Two-dimensional He⁺ at 0.6 bohr from a hard wall, in an electric field of 150: a moment bootstrap for the energy, and which identities to add

An electron moves in the xz plane at distance r from a nucleus of charge 2 fixed at the origin. An electric field of 150 is parallel to z. A hard wall confines it to z ≥ −0.6. E is the ground-state energy. In atomic units
  H = −∇²/2 + V, with V = 150z − 2/r.
A large variational calculation gives E ≈ −41.4012 (computed). The task is to prove a lower bound without a basis set.

The configurations are |z| ≤ r with z ≥ −0.6. The lowest state is unique and has no nodes, so it is a function of r and z. With Δ = ∇²,
  |∇r|² = 1, |∇z|² = 1, ∇r·∇z = z/r, Δr = 1/r, Δz = 0.

Let ψ be the lowest state, ⟨X⟩ the mean of X with weight |ψ|², and g = ∇ ln ψ. For any function f, ⟨f(H − E)⟩ = 0, which after integrating by parts reads
  ⟨f|g|²/2 + f(V − E) − Δf/4⟩ = 0.
For any vector field Y, integrating by parts gives
  ⟨Y·g + div Y/2⟩ = 0,
where div(h∇v) = ∇h·∇v + hΔv. Here Y and ∇f must stay bounded near the charges, have no jumps, and grow at most like a power, so that no boundary term is left. The bootstrap keeps a few of these identities, forgets that they come from a wave function, and allows any probability distribution of the configuration and of g that satisfies them. The bound is the lowest energy of any allowed distribution. An identity that this distribution already satisfies can't improve it alone. One that it violates may not either, if other distributions tie with it. To prove a bound, add the identities with multipliers, so that f and Y become sums. Completing the square in g gives
  ⟨f(V − E) − Δf/4 + div Y/2 − |Y|²/(2f)⟩ ≤ 0, provided that f ≥ 0.
So if the function in these brackets is nowhere negative with E₀ in place of E, then (E − E₀)⟨f⟩ ≥ 0, and E ≥ E₀. “Proved” means that this was verified rigorously for all configurations by Bernstein subdivision. Proved bounds are rounded down, and the gaps and their percentages come from the bounds and E as printed. Limits are for ε → 0⁺, and a vanishing probability can still add to a mean that is large there. The distributions are rounded, so they meet even the kept identities only to within about 3% of their terms.

Each round scans a list of 28 simple identities for single additions, taking each f with its matching Y. It also looks for groups, by adding all the identities up to some degree and, if they gain, dropping the least useful in turn. It sets aside additions that gain too little, are numerically doubtful, or would bring more than 6 new identities or 17 in all. Of the rest it keeps the one with the largest estimate of ln(old gap/new gap)/(n + 1), even if another has a better bound. Here n is the number of identities added, and the gap is to the computed E. Any other additions shown are picked afterwards, and only if their bounds are worse and don't nearly tie. The tests on the distributions also come afterwards, and play no part in the choice.

Start with (1) and (2):
  (1) f = 1: ⟨|g|²⟩/2 + 150⟨z⟩ − 2⟨1/r⟩ − E = 0.
  (2) Y = ∇r: ⟨∇r·g⟩ + ⟨1/r⟩/2 = 0.
With f = 1 and Y = 4∇r, E ≥ −98 is proved, which leaves a gap of 57 to the computed E.
The allowed distribution with the lowest energy is about this one (computed), which no wave function has:
  probability 1 at r = 0.6, z = −0.6 (at the wall, along −z), with g = −4∇r
  probability 6.3ε at r = ε, z = 0 (at the origin, at 90° to +z), with g = −4∇r

Round 1. Some of the candidate identities, tested on this distribution with E = −98:
  (3) Y = ∇z: ⟨∇z·g⟩ = 0.
    Here the left side is 4.00.
  (4) f = z: ⟨z|g|²⟩/2 + 150⟨z²⟩ − 2⟨z/r⟩ − E⟨z⟩ = 0.
    Here the left side is −4.8 + 54.0 + 2.0 − 58.8 ≈ −7.6.
  (5) Y = z∇r: ⟨z∇r·g⟩ + ⟨z/r⟩ = 0.
    Here the left side is 2.40 − 1.00 ≈ 1.40.
  (6) Y = z∇z: ⟨z∇z·g⟩ + 1/2 = 0.
    Here the left side is −2.40 + 0.50 ≈ −1.90.
  (7) f = r: ⟨r|g|²⟩/2 − ⟨1/r⟩/4 − 2 + 150⟨rz⟩ − E⟨r⟩ = 0.
    Here the left side is 4.8 − 2.0 − 2.0 − 54.0 + 58.8 ≈ 5.6.
  (8) Y = r∇r: ⟨r∇r·g⟩ + 1 = 0.
    Here the left side is −2.40 + 1.00 ≈ −1.40.
Adding identities to those kept so far would give (computed):
  (3), (4), (5) and (6): E ≥ −62
  (7) and (8): E ≥ −93
  (4) and (5): E ≥ −95
  (3): no gain (meaning under about 1% of what is left to gain)
Keep (3), (4), (5) and (6). Leaving one of them out would give, for example (computed):
  (3), (4) and (6) alone: E ≥ −92
  (3), (4) and (5) alone: E ≥ −93
With f = 1 + 1.54z and Y = (4 + 7.3z)∇r + (8.2 + 15z)∇z, E ≥ −63 is proved, which leaves a gap of 22.

Round 2. Some of the candidate identities:
  (9) f = z²: ⟨z²|g|²⟩/2 − 1/2 − 2⟨z²/r⟩ + 150⟨z³⟩ − E⟨z²⟩ = 0.
  (10) Y = z²∇r: ⟨z²∇r·g⟩ + 3⟨z²/r⟩/2 = 0.
  (11) f = z³: ⟨z³|g|²⟩/2 − 3⟨z⟩/2 − 2⟨z³/r⟩ + 150⟨z⁴⟩ − E⟨z³⟩ = 0.
  (12) f = rz: ⟨rz|g|²⟩/2 − 3⟨z/r⟩/4 − 2⟨z⟩ + 150⟨rz²⟩ − E⟨rz⟩ = 0.
  (13) Y = rz∇r: ⟨rz∇r·g⟩ + 3⟨z⟩/2 = 0.
  (14) f = r²: ⟨r²|g|²⟩/2 − 1 − 2⟨r⟩ + 150⟨r²z⟩ − E⟨r²⟩ = 0.
  (15) Y = r²∇r: ⟨r²∇r·g⟩ + 3⟨r⟩/2 = 0.
Adding identities to those kept so far would give (computed):
  (9), (10) and (11): E ≥ −51.6
  (12) and (13): no gain
  (14) and (15): no gain
Keep (9), (10) and (11). Leaving one of them out would give, for example (computed):
  (9) and (10) alone: E ≥ −58.6
  (9) and (11) alone: E ≥ −56.3
With f = 1 + 5.41z + 21z² + 24z³ and Y = (4 + 20z + 26z²)∇r + (5.8 + 11z)∇z, E ≥ −51.9 is proved, which leaves a gap of 10.
One more round was tried, but did not end in a better proved bound.

With 9 identities, the gap is 19% of the first one.